Weighted clusters for the spin-1/2 Heisenberg model on the simple cubic lattice

Spins 1/2 sit on the infinite simple cubic lattice. Its 3D cell has one site (A), and A(1,0,0) is A shifted by (1,0,0) cells. Each cell's three bonds are equivalent, with J = 1: A–A(1,0,0), A–A(0,1,0), A–A(0,0,1).
H = Σ J Sᵢ·Sⱼ counts each bond once, with ħ = 1. Bound the ground-state energy per site, e.

Bounds are rounded outwards (lower ones down, upper ones up), and a tiny safety margin can shift even round values. Unless stated otherwise, gaps and percentages come from the printed numbers.

Let c be the mean of ⟨S·S⟩ over the bonds. Then e = 3c. Adding angular momenta shows 6c ≥ −2 on a six-arm star (A, A(1,0,0), A(−1,0,0), A(0,1,0), A(0,−1,0), A(0,0,1), A(0,0,−1)). Multiplying by 0.5 gives e ≥ −1.0000.

Any state bounds e from above. These repeat a unit along the given cell vectors, perhaps with commuting or disjoint gates on top, so that interval arithmetic can evaluate them on the infinite lattice.
optimized unit | repeated by | e ≤
two unentangled spins | (1,1,0) (1,0,1) (0,1,1) | −0.75 + 10⁻⁶
two spins with 6 commuting gates exp(−iθSᶻSᶻ), one a bond, in local axes | (1,1,0) (1,0,1) (0,1,1) | −0.8848
one 16-site cluster | (2,−2,0) (1,1,2) (1,1,−2) | −0.8376
one 16-site cluster joined by four 4-site gates | (2,−2,0) (1,1,2) (1,1,−2) | −0.8733

For Anderson's cluster bound, spread one cell's total coupling, 3 for c, over the matching terms in a cluster, to make an operator W. Averaged over its symmetry copies, ⟨W⟩ = e in the ground state, so e ≥ λ for its lowest eigenvalue λ. The weights can be tuned, and other terms added with weights that cancel over equivalent places, since neither changes that average. These are six of 43 clusters tried with tuned weights, each the best trade-off of bound and simplicity in its size range, except III, picked as a weaker contrast:
I, A with four of its six neighbours: A, A(0,1,0), A(0,−1,0), A(0,0,1), A(0,0,−1)
II, A with its six neighbours: A, A(1,0,0), A(−1,0,0), A(0,1,0), A(0,−1,0), A(0,0,1), A(0,0,−1)
III, a hexagon with two of its 20 neighbours: A, A(1,0,0), A(1,1,0), A(1,1,1), A(0,1,1), A(0,0,1), A(0,1,0), A(1,0,1)
IV, A with its six neighbours and two further sites: A, A(−1,0,0), A(1,0,0), A(−2,0,0), A(2,0,0), A(0,1,0), A(0,−1,0), A(0,0,1), A(0,0,−1)
V, A with its six neighbours and six further sites: A, A(−1,0,0), A(1,0,0), A(−2,0,0), A(2,0,0), A(0,1,0), A(0,−1,0), A(0,0,1), A(0,0,−1), A(−1,1,0), A(−1,−1,0), A(−1,0,1), A(−1,0,−1)
VI, A with its six neighbours and nine further sites: A, A(−1,0,0), A(1,0,0), A(−2,0,0), A(0,1,0), A(0,−1,0), A(0,0,1), A(0,0,−1), A(−1,1,0), A(−1,−1,0), A(−1,0,1), A(−1,0,−1), A(0,1,1), A(0,1,−1), A(0,−1,1), A(0,−1,−1)

The table has certified lower bounds on e, with the number of free weights in brackets. The gap is from a row's best bound to the best trial state's energy, relative to that energy's magnitude, 0.8848.
cluster | sites | bonds | equal weights | tuned weights | added pair terms | added four-site terms | gap | seconds
I | 5 | 4 | −1.1251 | none free | none free | none free | 27% | <0.1
II | 7 | 6 | −1.0001 | none free | none free | none free | 13% | <0.1
III | 8 | 12 | −1.2051 | none free | none free | none free | 36% | <0.1
IV | 9 | 8 | −1.1927 | −1.0001 (2) | −1.0001 (5) | −1.0001 (14) | 13% | 0.4
V | 13 | 16 | −1.1742 | −0.9968 (6) | −0.9848 (19) | not run | 11% | 2
VI | 16 | 23 | −1.0434 | −0.9840 (6) | −0.9559 (23) | not run | 8.0% | 22
On VI, tuned weights close 37% of the gap from −1.0434 and added pair terms 18%. The 7 sites of II beat the 8 of III by 0.205.

Number the sites of VI from 1 to 16. Each row's terms share its weight evenly.
for | terms | equal weight | mean in a ground state of that W | tuned weight
c | 1–2 | 3/23 | −0.260 | 0.45
c | 1–3 | 3/23 | −0.439 | 0.26
c | 1–5, 1–6, 1–7, 1–8 | 12/23 | −0.272 | 1.17
c | 2–4 | 3/23 | −0.350 | 0.16
c | 2–9, 2–10, 2–11, 2–12 | 12/23 | −0.322 | 0.62
c | 5–9, 6–10, 7–11, 8–12 | 12/23 | −0.389 | 0.11
c | 5–13, 5–14, 6–15, 6–16, 7–13, 7–15, 8–14, 8–16 | 24/23 | −0.377 | 0.23
Equal weights let c be −0.439 on 1–3 but −0.260 on the equivalent 1–2. Tuning gives these two terms the weights 0.26 and 0.45, and both means become −0.328 in a mixture of the tuned W's lowest states. For total Sᶻ = 0, 1, 2, 3, 4, W's lowest levels are −0.9839, −0.9839, −0.9839, −0.9436, −0.8856, and no other sector goes below the least of them. With these rounded weights, interval Cholesky factorization proves W ≥ −0.9840, so e ≥ −0.9840.

That optimum still tells apart operators that the lattice makes equivalent. Added terms equalize the sets (a), (b) and (c) in turn, each the best of up to four tried, using 13 of the 17 further free weights.
set | added terms | mean just before its turn | weight
(a) | S·S on 1–9, 1–10, 1–11, 1–12 | 0.228 | −0.347
(a) | S·S on 1–13, 1–14, 1–15, 1–16 | 0.211 | −0.785
(a) | S·S on 2–5, 2–6, 2–7, 2–8 | 0.228 | 0.192
(a) | S·S on 3–5, 3–6, 3–7, 3–8 | 0.245 | −0.011
(a) | S·S on 4–9, 4–10, 4–11, 4–12 | 0.248 | 0.21
(a) | S·S on 5–7, 5–8, 6–7, 6–8 | 0.242 | 0.397
(a) | S·S on 9–11, 9–12, 10–11, 10–12 | 0.247 | 0.124
(a) | S·S on 9–13, 9–14, 10–15, 10–16, 11–13, 11–15, 12–14, 12–16 | 0.240 | 0.22
(b) | S·S on 1–4 | 0.220 | −0.253
(b) | S·S on 2–3 | 0.223 | 0.145
(b) | S·S on 5–6, 7–8 | 0.244 | −0.035
(b) | S·S on 9–10, 11–12 | 0.250 | 0.04
(b) | S·S on 13–14, 13–15, 14–16, 15–16 | 0.247 | 0.103
(c) | S·S on 2–13, 2–14, 2–15, 2–16 | −0.223 | 0.098
(c) | S·S on 3–13, 3–14, 3–15, 3–16 | −0.248 | −0.148
(c) | S·S on 5–11, 5–12, 6–11, 6–12, 7–9, 7–10, 8–9, 8–10 | −0.209 | 0.05
The seven earlier weights are now 0.48, 0.338, 1.386, 0.134, 0.515, 0.048, 0.099. With this rounding, W ≥ −0.9598, so e ≥ −0.9598, a gain of 0.0242. With unrounded weights, the three steps bring 80%, 13% and 7% of the gain. The table's −0.9559 comes from a separate certificate, with all 23 free weights tuned to seven decimals.

The best lower bound is the table's entry for VI with added pair terms, whose certificate isn't printed. So −0.9559 ≤ e ≤ −0.8848, which is 0.1348 to 0.2059 below the unentangled state's −0.75. Quantum Monte Carlo on 1000 sites at temperature 1/40 gives an uncertified −0.9028 ± 0.0002, 75% of the way from the lower bound to the upper.